Weighted cluster bounds for the Kondo lattice model on a two-dimensional net with four-rings, 8-rings and three sites per cell at n = 1/2

Spin-½ electrons move on an infinite two-dimensional lattice with sites A, B and C in each cell. Each site i also has a localized spin ½, labelled i′. Each cell's bonds, with the far end's cell offset in brackets, are of three types:
  α: A–B
  β: B–C, A–C(0,1)
  γ: A–B(1,1), B–A(1,1)
Coordination numbers are 4 for A and B, and 2 for C.

  H = −Σ_bonds t T_ij + Σ_sites J_K S_i·S_i′,

with T_ij = Σ_σ (c†_iσ c_jσ + h.c.), n_i = n_i↑ + n_i↓ and S_i the spin at i. Here t = 1 and J_K = −4. There are n = 1/2 electrons per site, or 3/2 per cell, and e is the ground-state energy per site. How well do clusters of 2 to 5 sites, and stars, bound e from below?

Bounds are rounded outwards (lower ones down, upper ones up), and levels are rounded down unless marked “about”. Unless stated otherwise, gaps and percentages come from the printed numbers.

Single bonds. Sharing each site's terms equally among its bonds writes H − μ Σ n_i, with μ = −3.5, as a sum of two-site operators h.
  α, 1 per cell (1 = A, 2 = B): h = −T_12 − (S_1·S_1′ + S_2·S_2′) + 0.875(n_1 + n_2). With N = 0 to 4 electrons the lowest levels are 0, −0.375, −0.3737, 1.375 and 3.5.
  β, 2 per cell (1 = B, 2 = C): h = −T_12 − S_1·S_1′ − 2 S_2·S_2′ + 0.875 n_1 + 1.75 n_2. The levels are 0, 0.9375 − 0.0625√281 ≥ −0.1102, 0.2457, 3.5625 − 0.0625√337 ≥ 2.4151 and 5.25.
  γ, 2 per cell (1 = A, 2 = B): the same h as α.
A cell has ⟨Σ n_i⟩ = 1.5, so e ≥ [−0.375 + 2 × (−0.1102) + 2 × (−0.375) − 3.5 × 1.5]/3 ≥ −2.1985.

Stars. Give each site its own terms, with μ = −1.5, and half of each of its bonds. Its neighbours then enter through a single orbital 2, with hopping ½√(Σt²).
  A and B: Σt² = 4 × 1², so h = −T_12 − 4 S_1·S_1′ + 1.5 n_1, with lowest levels 0, 0.25 − 0.25√17 ≥ −0.7808, −1.2312, 1.75 − 0.25√41 ≥ 0.1492 and 3 for N = 0 to 4.
  C: Σt² = 2 × 1², so h = −√0.5 T_12 − 4 S_1·S_1′ + 1.5 n_1, with lowest levels 0, −0.5, −0.7689, 1.75 − 0.25√33 ≥ 0.3138 and 3 for N = 0 to 4.
So e ≥ [2 × (−1.2312) − 0.7689 − 1.5 × 1.5]/3 = −1.8271.

Upper bounds come from trial states. Uncorrelated sites, filled at random so as to minimize just the on-site terms, have energy −0.5. A Fermi sea among frozen local spins (hardly any net spin) gives e ≤ −1.3865. Separate strips holding 4/5 of the bonds, in matrix-product states of bond dimension 50, give e ≤ −1.3133. A gap is the distance from a lower bound to −1.3865, relative to the energy −0.5 + 1.3865 = 0.8865 gained over the uncorrelated sites.

Anderson's clusters. Averaging a ground state over the lattice's symmetries keeps its energy and gives equivalent terms equal means. The equivalent sites are A ~ B. So if a cluster operator h has the same total coefficient, for each type of term, as one cell of H − μ Σ n_i, then 3e − 1.5μ = ⟨h⟩, which is at least the lowest level λ of h over all sectors of particle number and Sᶻ. Each bound has its own best μ, and a cluster's means refer to a mixture of the lowest states of h with the right density. Several clusters (I, II, …) may share h, and then their λ add. In equal sharing, each of them counts once for every symmetric copy that it has per cell. The table gives the lower bound on e when each total is shared equally, and when the shares are optimized. Sites are named by position, so B10 is site B of cell (1,0).
row | sites | shape | bonds | largest sector | equal weights | optimized | gap | seconds
(a) | A00 B00 C00; A00 B00 A11 | path; path | 1α 1β; 1α 1γ | 56 | −2.3134 | −2.0425 | 74% | 0.2
(b) | A00 B00 C00; A00 C01 B11 | path; path | 1α 1β; 1β 1γ | 56 | −2.0730 | −2.0540 | 75% | 0.1
(c) | A00 B00 C00 B11 | path | 1α 1β 1γ | 346 | −2.0277 | −2.0107 | 70% | 0.3
(d) | A00 B00 C00 A11 | star | 1α 1β 1γ | 346 | −2.1651 | −1.9274 | 61% | 0.3
(e) | A00 B00 C00 A11 B11 | 4-ring, one dangling site | 2α 1β 2γ | 2252 | −1.9349 | −1.8159 | 48% | 5
(f) | A00 A11 B11 C11 A22 | star | 1α 1β 2γ | 2252 | −1.9753 | −1.7416 | 40% | 3
With equal weights (d) loses to some smaller cluster. Optimized, (d) with 4 sites beats every equal-weight row. At equal size, optimized (f) beats (e) despite having fewer bonds.

Number the sites as listed, from 1. Row (a) has bonds α 12, β 23 in I and α 12, γ 23 in II. Its optimized weights, at μ = −3.27, round to
  h on I = −0.22 T_12 − 2 T_23 − 0.08 S_1·S_1′ − 0.2 S_2·S_2′ − 4 S_3·S_3′ + 0.13 n_1 + 1.54 n_2 + 3.27 n_3.
  h on II = −0.78 T_12 − 2 T_23 − 5.08 S_2·S_2′ − 2.64 S_3·S_3′ + 0.49 n_1 + 2.69 n_2 + 1.69 n_3.
With 0, 1, 2, … electrons the lowest levels are about 0.00, −0.241, −0.243, −0.002, 0.49, 4.54, 9.88 on I; 0.00, −0.982, −0.980, −0.36, 0.40, 4.34, 9.74 on II. The proved minima give e ≥ [−0.2427 − 0.9818 − 3.27 × 1.5]/3 ≥ −2.0432. A separate certificate, not shown, has less rounded coefficients, and its own minima over all particle numbers give −2.0425.

Row (c) has bonds α 12, β 23, γ 14. Its optimized weights, at μ = −2.5, round to
  h = −T_12 − 2 T_23 − 2 T_14 − 4.8 S_1·S_1′ − 1.46 S_2·S_2′ − 1.74 S_4·S_4′ − 4 S_3·S_3′ + 2.29 n_1 + 1.62 n_2 + 1.09 n_4 + 2.5 n_3.
The levels are about 0.00, −1.49, −2.282, −2.281, −1.90, 1.24, 4.90, 9.64, 15.00. The proved minimum gives e ≥ [−2.2820 − 2.5 × 1.5]/3 ≥ −2.0107.

Row (d) has bonds α 12, β 23, γ 24. Its optimized weights, at μ = −2.11, round to
  h = −T_12 − 2 T_23 − 2 T_24 − 0.51 S_1·S_1′ − 5.52 S_2·S_2′ − 1.97 S_4·S_4′ − 4 S_3·S_3′ − 0.09 n_1 + 3.36 n_2 + 0.95 n_4 + 2.11 n_3.
The levels are about 0.00, −1.80, −2.617, −2.619, −2.43, −1.31, 0.87, 5.92, 12.66. The proved minimum gives e ≥ [−2.6195 − 2.11 × 1.5]/3 ≥ −1.9282. A separate certificate with less rounded coefficients gives −1.9274.

Row (f) has bonds α 23, β 34, γ 13 35. In its certificate, at μ = −1.74, h is the sum over rows of the coefficient times the average of the operators.
operators | equal share | mean at equal shares (uncertified) | optimized coefficient, rounded
S_i·S_i′ on A and B, total −8:
  S_1·S_1′, S_5·S_5′ | 1/2 | 0.06 | −0.9
  S_2·S_2′ | 1/4 | 0.06 | −0.45
  S_3·S_3′ | 1/4 | 0.07 | −6.65
n_i on A and B, total 3.48:
  n_1, n_5 | 1/2 | 0.31 | 0.21
  n_2 | 1/4 | 0.31 | 0.11
  n_3 | 1/4 | 0.98 | 3.16
The terms that leave no choice add −T_23 − 2 T_34 − 2(T_13 + T_35)/2 − 4 S_4·S_4′ + 1.74 n_4.
The levels are about 0.00, −1.78, −2.615, −2.616, −2.614, −2.40, −2.19, −1.69, −0.42, 4.04, 10.44. The proved minimum gives e ≥ [−2.6162 − 1.74 × 1.5]/3 ≥ −1.7421. A separate certificate with less rounded coefficients gives −1.7416. Equal weights let ⟨n_3⟩ exceed ⟨n_2⟩ by 0.67, and the optimum brings both to about 0.57.

Reweighting (f) gains 0.2337, or 40% of its gap at equal weights. By the unrounded bounds of separate runs, reweighting only n_i gives 80% of that gain and only S_i·S_i′ gives under 1%.

The gap 0.3551 of (f) splits among the terms of H by the difference of their uncertified means:
term | coefficient per site | mean in the bound | in the best trial state | part of the gap
T_ij on α bonds | −1/3 | 0.8183 | 0.6823 | 0.0453
T_ij on β bonds | −2/3 | 0.8620 | 0.6757 | 0.1242
T_ij on γ bonds | −2/3 | 0.8183 | 0.5902 | 0.1521
S_i·S_i′ on A and B | −8/3 | 0.0942 | 0.0764 | 0.0475
S_i·S_i′ on C | −4/3 | 0.0730 | 0.0836 | −0.0141
These approximate parts add up to 0.3550.

Result: −1.7416 ≤ e ≤ −1.3865, a gap of 40%. The lower bound comes from the separate certificate for row (f).